Borromean windows of AAABC and its parts, in hollow wells

Particles move in the three-dimensional continuum at zero total momentum, with H = Σkᵢpᵢ² + gΣxᵢⱼ v(rᵢⱼ), p = −i∇ and v(r) = −r² exp(−r). Here k = ħ²/2m is 1/2 for A, 1 for B and 1/4 for C, and x is 0 for AA, 1 for AB, 0.35 for AC and 0.42 for BC. Like particles are bosons. For AAB, AAC, ABC, AAAB, AAAC, AABC and AAABC, numbered as written, bound the critical g above which H has negative spectrum. Which can be bound while none of their parts is?

Bounds are rounded outwards (lower ones down, upper ones up), which can only narrow a proved window. The table's ratios come from the printed bounds, and are also rounded outwards.

Counting nodes at zero energy shows that p² + gv first binds at g₀ ∈ [0.21685, 0.21686]. So a pair binds at g₀(kᵢ + kⱼ)/x, which is in [0.3252, 0.3253] for AB, [0.4646, 0.4647] for AC and [0.6453, 0.6455] for BC.
If the kinetic energy T is at least Σaᵢⱼpᵢⱼ², with each pᵢⱼ conjugate to rᵢⱼ, then H ≥ 0 for g ≤ g₀ min(a/x). The naive shares (kᵢ + kⱼ)/(number of bodies − 1) drop each pair's overall motion, and Hall and Post's (kᵢ + kⱼ)(mᵢ + mⱼ)/Σm do not. Better still, take a simplex with squared edges Dᵢⱼ, put (Dⱼₗ − Dᵢₗ)/2Dᵢⱼ of each spectator's pₗ into pᵢⱼ, match T whenever pᵢ = −pⱼ and the rest vanish, and tune D until a is nearly proportional to x. Shares and their equations are exact rationals, used unrounded, and decimals of a/x are rounded down. In the other direction, a trial state has negative energy above g = ⟨T⟩/⟨−Σxv⟩.

AAB. For AB, the naive a/x = 3/4 gives 0.1626, and Hall and Post's 9/10 gives 0.1951. Edges D₁₂ = 21 and D₁₃ = 17 give p₁₂ = (p₁ − p₂)/2 and p₁₃ = (p₁ − p₃)/2 − (2/17)p₂. Matching needs
a₁₂ + 0.7630 a₁₃ ≈ 1
(1/4) a₁₂ + 1.1462 a₁₃ ≈ 1.5
so T ≈ 0.001811 p₁₂² + 1.308 (p₁₃² + p₂₃²). Now a/x ≥ 1.308, and nothing binds up to 0.2836. A Gaussian with ⟨r²⟩ ≈ (69.3, 56.1) has ⟨T⟩ ≤ 0.1051 and ⟨Σxv⟩ ≤ −0.2545, so its energy is negative from g = 0.4130.

AAC. For AC, the naive a/x = 15/14 gives 0.2323, and Hall and Post's 45/28 gives 0.3485. Edges D₁₂ = 43 and D₁₃ = 26 give p₁₂ = (p₁ − p₂)/2 and p₁₃ = (p₁ − p₃)/2 − (17/52)p₂. Matching needs
a₁₂ + 1.3676 a₁₃ ≈ 1
(1/4) a₁₂ + 1.0300 a₁₃ ≈ 0.75
so T ≈ 0.006181 p₁₂² + 0.7267 (p₁₃² + p₂₃²). Now a/x ≥ 2.076, and nothing binds up to 0.4501. A Gaussian with ⟨r²⟩ ≈ (92.9, 56.1) has ⟨T⟩ ≤ 0.05849 and ⟨Σxv⟩ ≤ −0.08908, so its energy is negative from g = 0.6567.

ABC. For AB, AC and BC, the naive a/x = (3/4, 15/14, 1.488) gives 0.1626, and Hall and Post's (9/14, 90/49, 2.125) gives only 0.1394. Edges D₁₂ = 25, D₁₃ = 24 and D₂₃ = 31 give p₁₂ = (p₁ − p₂)/2 + (7/50)p₃, p₁₃ = (p₁ − p₃)/2 + (1/8)p₂ and p₂₃ = (p₂ − p₃)/2 − (1/62)p₁. Matching needs
a₁₂ + (9/64) a₁₃ + 0.2664 a₂₃ ≈ 1.5
0.1296 a₁₂ + a₁₃ + 0.2341 a₂₃ ≈ 0.75
0.4096 a₁₂ + (25/64) a₁₃ + a₂₃ = 1.25
so T ≈ 1.291 p₁₂² + 0.4555 p₁₃² + 0.5432 p₂₃². Now a/x ≥ (1.291, 1.301, 1.293), and nothing binds up to 0.2799. A Gaussian with ⟨r²⟩ ≈ (54.4, 52.2, 66.5) has ⟨T⟩ ≤ 0.09143 and ⟨Σxv⟩ ≤ −0.2237, so its energy is negative from g = 0.4088.

AAAB. For AB, the naive a/x = 1/2 gives 0.1084, and Hall and Post's 9/14 gives 0.1394. Edges D₁₂ = 40 and D₁₄ = 31 give p₁₂ = (p₁ − p₂)/2 and p₁₄ = (p₁ − p₄)/2 − (9/62)(p₂ + p₃). Matching needs
(3/2) a₁₂ + 0.8325 a₁₄ ≈ 1
(1/2) a₁₂ + 1.2518 a₁₄ ≈ 1.5
so T ≈ 0.002136 (p₁₂² + p₁₃² + p₂₃²) + 1.197 (p₁₄² + p₂₄² + p₃₄²). Now a/x ≥ 1.197, and nothing binds up to 0.2595. A Gaussian with ⟨r²⟩ ≈ (72.4, 56.1) has ⟨T⟩ ≤ 0.1444 and ⟨Σxv⟩ ≤ −0.3817, so its energy is negative from g = 0.3784.

AAAC. For AC, the naive a/x = 5/7 gives 0.1548, and Hall and Post's 9/7 gives 0.2788. Edges D₁₂ = 67 and D₁₄ = 40 give p₁₂ = (p₁ − p₂)/2 and p₁₄ = (p₁ − p₄)/2 − (27/80)(p₂ + p₃). Matching needs
(3/2) a₁₂ + 1.4028 a₁₄ ≈ 1
(1/2) a₁₂ + 1.0528 a₁₄ ≈ 0.75
so T ≈ 0.0008010 (p₁₂² + p₁₃² + p₂₃²) + 0.7120 (p₁₄² + p₂₄² + p₃₄²). Now a/x ≥ 2.034, and nothing binds up to 0.4410. A Gaussian with ⟨r²⟩ ≈ (93.9, 56.1) has ⟨T⟩ ≤ 0.08579 and ⟨Σxv⟩ ≤ −0.1336, so its energy is negative from g = 0.6422.

AABC. For AB, AC and BC, the naive a/x = (1/2, 5/7, 0.9920) gives 0.1084, and Hall and Post's (1/2, 10/7, 1.653) gives 0.1084. Edges D₁₂ = 56, D₁₃ = 49, D₁₄ = 44 and D₃₄ = 48 give p₁₂ = (p₁ − p₂)/2, p₁₃ = (p₁ − p₃)/2 − (1/14)p₂ + (2/49)p₄, p₁₄ = (p₁ − p₄)/2 − (3/22)p₂ − (1/88)p₃ and p₃₄ = (p₃ − p₄)/2 − (5/96)(p₁ + p₂). Matching needs
a₁₂ + (32/49) a₁₃ + 0.8099 a₁₄ ≈ 1
(1/4) a₁₂ + (58/49) a₁₃ + 0.2771 a₁₄ + 0.3048 a₃₄ ≈ 1.5
(1/4) a₁₂ + 0.2234 a₁₃ + 1.1322 a₁₄ + 0.2006 a₃₄ ≈ 0.75
0.5850 a₁₃ + 0.4775 a₁₄ + a₃₄ ≈ 1.25
so T ≈ 0.004567 p₁₂² + 1.063 (p₁₃² + p₂₃²) + 0.3717 (p₁₄² + p₂₄²) + 0.4505 p₃₄². Now a/x ≥ (1.063, 1.062, 1.072), and nothing binds up to 0.2302. A Gaussian with ⟨r²⟩ ≈ (66.0, 57.4, 52.4, 56.8) has ⟨T⟩ ≤ 0.1333 and ⟨Σxv⟩ ≤ −0.3965, so its energy is negative from g = 0.3362.

AAABC. For AB, AC and BC, the naive a/x = (3/8, 15/28, 0.7440) gives 0.0813, and Hall and Post's (9/22, 1.168, 1.352) gives 0.0887. Edges D₁₂ = 112, D₁₄ = 93, D₁₅ = 83 and D₄₅ = 80 give p₁₂ = (p₁ − p₂)/2, p₁₄ = (p₁ − p₄)/2 − (19/186)(p₂ + p₃) − (1/62)p₅, p₁₅ = (p₁ − p₅)/2 − (29/166)(p₂ + p₃) − (13/166)p₄ and p₄₅ = (p₄ − p₅)/2 − (1/16)(p₁ + p₂ + p₃). Matching needs
(3/2) a₁₂ + 0.7252 a₁₄ + 0.9104 a₁₅ ≈ 1
(1/2) a₁₂ + 1.3166 a₁₄ + 0.3530 a₁₅ + 0.3164 a₄₅ ≈ 1.5
(1/2) a₁₂ + 0.2812 a₁₄ + 1.2116 a₁₅ + 0.1914 a₄₅ ≈ 0.75
0.7024 a₁₄ + 0.5335 a₁₅ + a₄₅ ≈ 1.25
so T ≈ 0.005347 (p₁₂² + p₁₃² + p₂₃²) + 0.9509 (p₁₄² + p₂₄² + p₃₄²) + 0.3321 (p₁₅² + p₂₅² + p₃₅²) + 0.4049 p₄₅². Now a/x ≥ (0.9509, 0.9489, 0.9640), and nothing binds up to 0.2057. A Gaussian with ⟨r²⟩ ≈ (70.5, 58.3, 52.8, 51.0) has ⟨T⟩ ≤ 0.1710 and ⟨Σxv⟩ ≤ −0.5675, so its energy is negative from g = 0.3014.

Sums of correlated Gaussians (their number and time in brackets) give upper bounds. A cluster also has negative spectrum once any part of it does, which gives the better upper bound 0.4647 for AAC (from AC) and 0.3253 for ABC (from AB). The last column is the critical g relative to the g at which one of the cluster's pairs first binds, so it is at most 1.
cluster | critical g ≥ | ≤, small basis | ≤, large basis | ratio
AAB | 0.2836 | 0.3165 (8, 0.1 s) | 0.3148 (32, 1.2 s) | [0.871, 0.969]
AAC | 0.4501 | 0.4656 (8, 0.2 s) | 0.4650 (32, 1.2 s) | [0.968, 1.000]
ABC | 0.2799 | 0.3317 (8, 0.1 s) | 0.3259 (32, 0.9 s) | [0.860, 1.000]
AAAB | 0.2595 | 0.3037 (6, 0.2 s) | 0.3013 (28, 5.5 s) | [0.797, 0.927]
AAAC | 0.4410 | 0.4718 (6, 0.2 s) | 0.4644 (28, 4.5 s) | [0.948, 1.000]
AABC | 0.2302 | 0.2861 (10, 0.3 s) | 0.2843 (48, 7.2 s) | [0.707, 0.875]
AAABC | 0.2057 | 0.2627 (6, 0.4 s) | 0.2603 (28, 12 s) | [0.632, 0.801]
AAB is bound with no bound part for 0.3148 < g ≤ 0.3252. For AAC no window below the pair's 0.4646 is proved. For ABC no window below the pair's 0.3252 is proved. AAAB has negative spectrum before any pair does, but AAB is only excluded up to 0.2836, so which of them binds first is undecided. AAAC has negative spectrum before any pair does, but AAC is only excluded up to 0.4501, so which of them binds first is undecided. AABC has negative spectrum before any pair does, but ABC is only excluded up to 0.2799, so which of them binds first is undecided. AAABC has negative spectrum before any pair does, but AABC is only excluded up to 0.2302, so which of them binds first is undecided.